Energy bounds for the spin-½ transverse-field Ising chain with bonds from the substitution A → AAAB, B → AA

An infinite chain has spins Sₙ of length ½ (ħ = 1). A bond of type A adds −0.5 SˣₙSˣₙ₊₁ to H, and one of type B adds −SˣₙSˣₙ₊₁. Each site adds −0.25 Sᶻₙ. The letters are those of the infinite word that A → AAAB, B → AA generates. Bound the ground-state energy per site, e.

Bounds are rounded outwards (lower ones down, upper ones up). Gaps come from the printed bounds.

The word begins AAABAAABAAABAAAAABAAABAA. The letter counts transform by [[3, 2], [1, 0]], with leading eigenvalue (3 + √17)/2, so A and B have frequencies (−1 + √17)/4 and (5 − √17)/4. Counting longer words in the substituted ones gives theirs likewise. Share each term equally among the windows of three spins that hold it. H is the sum of the windows' operators, so e is at least the mean of their lowest levels.

bonds | frequency | operator | lowest level
AA | (−3 + √17)/2 | −0.25 Sˣ₁Sˣ₂ − 0.25 Sˣ₂Sˣ₃ − (1/12) Sᶻ₁ − (1/12) Sᶻ₂ − (1/12) Sᶻ₃ | −0.1698
AB | (5 − √17)/4 | −0.25 Sˣ₁Sˣ₂ − 0.5 Sˣ₂Sˣ₃ − (1/12) Sᶻ₁ − (1/12) Sᶻ₂ − (1/12) Sᶻ₃ | −0.2192
BA | (5 − √17)/4 | −0.5 Sˣ₁Sˣ₂ − 0.25 Sˣ₂Sˣ₃ − (1/12) Sᶻ₁ − (1/12) Sᶻ₂ − (1/12) Sᶻ₃ | −0.2192

So e ≥ −0.1915.

On four spins equal shares give −0.1883. Shares may depend on the word, if they still add up along the chain. These optimized and rounded ones do better:

bonds | frequency | operator | lowest level
AAA | (−11 + 3√17)/4 | −0.12 Sˣ₁Sˣ₂ − 0.26 Sˣ₂Sˣ₃ − 0.12 Sˣ₃Sˣ₄ − 0.02 Sᶻ₁ − 0.1 Sᶻ₂ − 0.12 Sᶻ₃ − 0.01 Sᶻ₄ | −0.1635
AAB | (5 − √17)/4 | −0.12 Sˣ₁Sˣ₂ − 0.32 Sˣ₂Sˣ₃ − 0.38 Sˣ₃Sˣ₄ − 0.02 Sᶻ₁ − 0.1 Sᶻ₂ − 0.14 Sᶻ₃ − 0.05 Sᶻ₄ | −0.2402
ABA | (5 − √17)/4 | −0.06 Sˣ₁Sˣ₂ − 0.24 Sˣ₂Sˣ₃ − 0.06 Sˣ₃Sˣ₄ − 0.02 Sᶻ₁ − 0.04 Sᶻ₂ − 0.06 Sᶻ₃ − 0.01 Sᶻ₄ | −0.1050
BAA | (5 − √17)/4 | −0.38 Sˣ₁Sˣ₂ − 0.32 Sˣ₂Sˣ₃ − 0.12 Sˣ₃Sˣ₄ − 0.06 Sᶻ₁ − 0.12 Sᶻ₂ − 0.12 Sᶻ₃ − 0.01 Sᶻ₄ | −0.2406

So e ≥ −0.1844.

From above, cut the chain into blocks in symmetrized ground states, so that cut bonds average to zero. For example, open blocks have ground energies −0.280 for A, −0.354 for B, −0.595 for AAA, −0.675 for AAB and −0.679 for ABA. Optimized cuts give e ≤ −0.155 for blocks of up to 2 spins, −0.166 for 4, −0.170 for 6, −0.1724 for 8, −0.1739 for 10, −0.1748 for 12 and −0.1757 for 14. With up to six, the main blocks are AABAA (44% of the spins), BAAAB (31%) and AAAAB (12%). After 5 substitutions A and B become blocks of 634 and 356 spins that tile the chain with the frequencies of A and B. On them, matrix-product states of bond dimension 16 have energies of at most −114.27 and −64.18, so the mean energy over the mean length gives e ≤ −0.1802.

In the optimized lower bounds below, each window may pass to the next any operator on their common spins, which can beat the shares printed above. A gap is the distance to −0.1802, as a fraction of |e| ≈ 0.1802.

spins | words | equal shares | gap | optimized | gap | time
3 | 3 | −0.1915 | 6.3% | −0.1879 | 4.3% | 0.07 s
4 | 4 | −0.1883 | 4.5% | −0.1842 | 2.2% | 0.2 s
5 | 5 | −0.1865 | 3.5% | −0.1825 | 1.3% | 0.3 s
6 | 7 | −0.1854 | 2.9% | −0.1817 | 0.83% | 1 s

Hence −0.1817 ≤ e ≤ −0.1802. The lower bound comes from the optimized windows of six spins in this table, by a separate certificate that is not printed.